The order of the low levels of H₇⁵⁺ (line, R = 2 bohr)

Two electrons move in the continuum around fixed nuclei: H(1), H(2), H(3), H(4), H(5), H(6) and H(7) lie on a line in that order, with spacing R, where R = 2. In atomic units Ĥ = h₁ + h₂ + 1/r₁₂, with h = −∇²/2 − 1/r_H(1) − 1/r_H(2) − 1/r_H(3) − 1/r_H(4) − 1/r_H(5) − 1/r_H(6) − 1/r_H(7). Energies omit the nuclear repulsion, 6·1/2 + 5·1/4 + 4·1/6 + 3·1/8 + 2·1/10 + 1/12 = 5.575. The point group is D∞h, of whose rotations about the z axis only multiples of 45° are used to sort the states. Levels are numbered 1¹Σg⁺, 2¹Σg⁺, … in each sector. How much of their order can be proved?

Bounds are rounded outwards (lower ones down, upper ones up). Gaps come from the printed numbers.

The states of h below −1.23 are counted by the eigenvalues above 1 of its Birman–Schwinger kernel. Expanding that in 1995 Sturmians, with a bound on the rest, shows that eigenvalue number 15 is at most 0.995, so there are only 14: 5×σg + 3×σu + 2×πu + πg. Gaussian orbitals |i⟩ approximate those, and πg + πu + σu + σg more allow for correlation. Bounds on their residuals prove h ≥ Σ eᵢ|i⟩⟨i| − 1.23(1 − P), where P projects on all 20. These are the main ones used below, with their radius about the centre of charge, their mean inverse distance from each kind of centre (which shows where they sit) and their e:

orbital | √⟨r²⟩ | ⟨1/r_H(1)⟩ | ⟨1/r_H(2)⟩ | ⟨1/r_H(3)⟩ | ⟨1/r_H(4)⟩ | e
1σg | 2.07 | 0.18 | 0.31 | 0.61 | 0.81 | −2.4373
1σu | 3.13 | 0.23 | 0.45 | 0.60 | 0.40 | −2.2854
2σg | 3.81 | 0.29 | 0.53 | 0.37 | 0.51 | −2.1095
2σu | 4.30 | 0.36 | 0.47 | 0.42 | 0.33 | −1.9296
3σg | 4.4 | 0.39 | 0.34 | 0.44 | 0.50 | −1.7349

Without repulsion a configuration has its bare energy, the sum of its e. A state with an electron outside P is only known to lie above −2.4373 − 1.23 = −3.6673, a ceiling on every bound from these orbitals. Bazley's projection restores part of the repulsion: by Cauchy–Schwarz, 1/r₁₂ is at least the operator that is (Q r₁₂ Q)⁻¹ on a set Q of configurations and 0 elsewhere, so that replacement lowers every level. Here Q holds all 400 products, and the true Ĥ in the same space gives upper bounds (66 s). Each gap is relative to the level's distance below the one-electron ion at −2.427.

level | leading configuration (uncertified) | its bare energy | lower | upper | gap
1¹Σg⁺ | (1σg)² 62% | −2.4373 − 2.4373 = −4.8746 | −4.501 | −4.473 | 1.4%
1³Σu⁺ | 1σg 1σu 92% | −2.4373 − 2.2854 = −4.7227 | −4.478 | −4.454 | 1.2%
1¹Σu⁺ | 1σg 1σu 63% | −2.4373 − 2.2854 = −4.7227 | −4.323 | −4.296 | 1.4%
1³Σg⁺ | 1σg 2σg 93% | −2.4373 − 2.1095 = −4.5468 | −4.291 | −4.272 | 1.0%
2¹Σg⁺ | (1σu)² 29% | −2.2854 − 2.2854 = −4.5708 | −4.248 | −4.212 | 2.0%
2³Σu⁺ | 1σu 2σg 80% | −2.2854 − 2.1095 = −4.3949 | −4.169 | −4.148 | 1.2%
3¹Σg⁺ | 1σg 2σg 42% | −2.4373 − 2.1095 = −4.5468 | −4.145 | −4.110 | 2.1%
3³Σu⁺ | 1σg 2σu 87% | −2.4373 − 1.9296 = −4.3669 | −4.105 | −4.077 | 1.7%
2¹Σu⁺ | 1σu 2σg 26% | −2.2854 − 2.1095 = −4.3949 | −4.070 | −4.019 | 3.2%
2³Σg⁺ | 1σu 2σu 79% | −2.2854 − 1.9296 = −4.2150 | −3.977 | −3.947 | 2.0%
4¹Σg⁺ | (2σg)² 32% | −2.1095 − 2.1095 = −4.2190 | −3.964 | −3.920 | 2.9%
3¹Σu⁺ | 1σu 2σg 38% | −2.2854 − 2.1095 = −4.3949 | −3.956 | −3.907 | 3.3%
3³Σg⁺ | 1σg 3σg 79% | −2.4373 − 1.7349 = −4.1722 | −3.890 | −3.857 | 2.3%
5¹Σg⁺ | 1σg 3σg 23% | −2.4373 − 1.7349 = −4.1722 | −3.868 | −3.808 | 4.3%
4³Σu⁺ | 2σg 2σu 78% | −2.1095 − 1.9296 = −4.0391 | −3.832 | −3.804 | 2.0%

The same calculation puts every other level at −3.760 or above, so exactly 8·1 + 7·3 = 29 states lie lower, counting each level's spin and spatial degeneracy. The proved order is {1¹Σg⁺, 1³Σu⁺} < 1¹Σu⁺ < 1³Σg⁺ < 2¹Σg⁺ < 2³Σu⁺ < 3¹Σg⁺ < 3³Σu⁺ < 2¹Σu⁺ < {2³Σg⁺, 4¹Σg⁺, 3¹Σu⁺} < {3³Σg⁺, 5¹Σg⁺, 4³Σu⁺}, with chains of overlapping enclosures in braces. Within braces, 3³Σg⁺ lies below 4³Σu⁺.

Separate Temple–Lehmann bounds with correlated Gaussians narrow 1¹Σg⁺ to [−4.475062, −4.474678], 1³Σu⁺ to [−4.4557, −4.45454], 1¹Σu⁺ to [−4.30433, −4.29940], 2³Σu⁺ to [−4.1527, −4.1491] and 3³Σu⁺ to [−4.0846, −4.0787]. That sharpens the order to 1¹Σg⁺ < 1³Σu⁺ < 1¹Σu⁺ < 1³Σg⁺ < 2¹Σg⁺ < 2³Σu⁺ < 3¹Σg⁺ < 3³Σu⁺ < 2¹Σu⁺ < {2³Σg⁺, 4¹Σg⁺, 3¹Σu⁺} < {3³Σg⁺, 5¹Σg⁺, 4³Σu⁺}. Within braces, 3³Σg⁺ lies below 4³Σu⁺.

Where one configuration makes up at least half of both a triplet and a singlet of the same symmetry, the best of these enclosures test Hund's rule. The means are those of the pure configuration in each spin:

configuration | levels | ⟨r₁₂⟩ | ⟨1/r₁₂⟩ | singlet − triplet | lower level
1σg 1σu | 1³Σu⁺, 1¹Σu⁺ | 4.26, 2.44 | 0.276, 0.570 | [0.15021, 0.15630] | triplet